Two-sided Dirac bounds for a muon bound to a uniformly charged Al nucleus

In the continuum in three dimensions (ħ = c = 1, unit mass), the radial Dirac equations are G′ + κG/r = (1 + E − V)F and F′ − κF/r = (1 − E + V)G, with V = −0.0949(3 − r²/3.61)/3.8 for r < 1.9 and −0.0949/r beyond. This models a fixed nucleus with Z = 13, with rounded parameters and no other forces, and mc² is taken as 105.7 MeV. Bound the lowest level above −1 for κ = −1 (1s1/2), κ = −2 (2p3/2) and κ = 1 (2p1/2). Errors are relative to the binding energy 1 − E.

Bounds are rounded outwards (lower ones down, upper ones up). Errors come from the printed numbers.

Eliminating F shows that Q = ∫[(G′ + κG/r)²/(1 + E − V) + (1 − E + V)G²] dr vanishes on an eigenfunction. Its denominator is positive for E > −1, as V ≤ 0. Completing the square with any guess y(r) for −F/G gives Q ≥ ∫(1 + y²)(L − E)G² dr, where L = V + (1 − y² + y′ − 2κy/r)/(1 + y²). So E ≥ inf L. Since Q falls as E rises, any G with Q < 0 at a trial energy under 1 puts a level below it (Talman's minimax). Averages are taken in G². From a simple start, and with coefficients from convex optimization, each step adds the term that does best and can be rounded and proved in interval arithmetic, with near ties going to the shorter formula. A few of the others, picked by rank, are compared with it, using unrounded and uncertified optima. The tables give L at a few radii, the lower bound's error, and the time to round and prove it. Errors are measured from the middle of a validated node count's interval.

Take κ = −1 (1s1/2). As V ≥ −0.0949/r, E ≥ √(1 − 0.0949²) ≥ 0.995486 (2.1%).
1. With y = 0.04756, y′ + 2y/r = 0.09512/r and L ≥ 0.995486, tightest at r = ∞.
2. Adding r/√(0.25 + r²) removes 8.5% of the error. That gain would be under 1% as large with e^(−2r) and under 1% with r/(20 + r). The constant drops out. With y = 0.0475r/√(0.25 + r²), y′ + 2y/r = 0.095(3 + 8r²)/(1 + 4r²)^(3/2) and L ≥ 0.995494, tightest at r ≈ 20.
A node count gives 0.9955797594 < E < 0.9955797595.
step | L(2) | L(7.2) | L(14) | L(25) | L(40) | error | time
1 | 0.995489 | 0.995487 | 0.995487 | 0.995487 | 0.995486 | 2.1% | 20 ms
2 | 0.995649 | 0.995503 | 0.995495 | 0.995495 | 0.995496 | 1.9% | 70 ms
G = r e^(−0.092r) has ⟨V⟩ ≈ −0.008638328 and ⟨0.092²/(1.9955849 − V)⟩ ≈ 0.004223138, whose sum is below −0.0044151, so E ≤ 0.9955849 (0.12%). G = r e^(−0.0939√(r² + 2.25)) has ⟨V⟩ ≈ −0.00870062231 and ⟨(0.0939r/√(2.25 + r²))²/(1.99557984 − V)⟩ ≈ 0.00428045916, whose sum is below −0.00442016, so E ≤ 0.99557984 (0.0018%). The Schrödinger equation gives about 0.99558797, rest mass included, which these bounds exclude even without the node count.

Take κ = −2 (2p3/2). As V ≥ −0.0949/r, E ≥ √(1 − (0.0949/2)²) ≥ 0.9988736143 (0.00069%).
1. With y = 0.0237384 − 0.00000003r/(2 + r), y′ + 4y/r = 0.0949536/r − 0.00000006(5 + 2r)/(2 + r)² and L ≥ 0.9988736142, tightest at r = ∞.
A node count gives 0.9988736220 < E < 0.9988736221.
step | L(10) | L(29) | L(49) | L(76) | L(100) | error | time
1 | 0.9988736157 | 0.9988736144 | 0.9988736143 | 0.9988736143 | 0.9988736143 | 0.00070% | 0.2 s
G = r² e^(−0.048r) has ⟨V⟩ ≈ −0.0022775919 and ⟨0.048²/(1.99887375 − V)⟩ ≈ 0.0011513377, whose sum is below −0.00112625, so E ≤ 0.99887375 (0.011%).

Take κ = 1 (2p1/2).
1. With y = −1.446/r + 0.023, y′ − 2y/r = 4.338/r² − 0.046/r and L ≥ 0.998842, tightest at r ≈ 39.
2. Adding r/(25 + r²) removes 97% of the error. That gain would be 99% as large with r/(2 + r). With y = −1.446/r + 0.02373 − 0.04956r/(25 + r²), y′ − 2y/r = 4.338/r² − 0.04746/r + 0.04956(25 + 3r²)/(25 + r²)² and L ≥ 0.99887028, tightest at r ≈ 13 and 53.
3. Adding r/(2 + r) removes 62% of the error. That gain would be 99% as large with r e^(−0.5r). With y = −1.434/r + 0.002 − 0.02144r/(25 + r²) + 0.021762r/(2 + r), y′ − 2y/r = 4.302/r² − 0.004/r + 0.02144(25 + 3r²)/(25 + r²)² − 0.043524(1 + r)/(2 + r)² and L ≥ 0.99887079, tightest at r ≈ 18 and 56.
A node count gives 0.9988710968 < E < 0.9988710970.
step | L(10) | L(29) | L(49) | L(76) | L(100) | error | time
1 | 0.999583 | 0.998855 | 0.998846 | 0.998866 | 0.998879 | 2.6% | 0.1 s
2 | 0.99887700 | 0.99887115 | 0.99887030 | 0.99887056 | 0.99887100 | 0.072% | 0.3 s
3 | 0.99888036 | 0.99887087 | 0.99887080 | 0.99887082 | 0.99887087 | 0.027% | 0.4 s
G = r² e^(−0.048r) has ⟨V⟩ ≈ −0.00227759190 and ⟨(3/r − 0.048)²/(1.99887117 − V)⟩ ≈ 0.00114875671, whose sum is below −0.00112883, so E ≤ 0.99887117 (0.0065%). G = r^1.99 e^(−0.0474r) has ⟨V⟩ ≈ −0.002260423940 and ⟨(2.99/r − 0.0474)²/(1.9988711 − V)⟩ ≈ 0.001131521997, whose sum is below −0.0011289, so E ≤ 0.9988711 (0.00027%).

Without the node counts, the best bounds above put E(−2) − E(−1) between 0.3481 and 0.3573 MeV, and E(1) − E(−2) between −0.000313 and −0.000265 MeV, which fixes the sign of this spin–orbit splitting.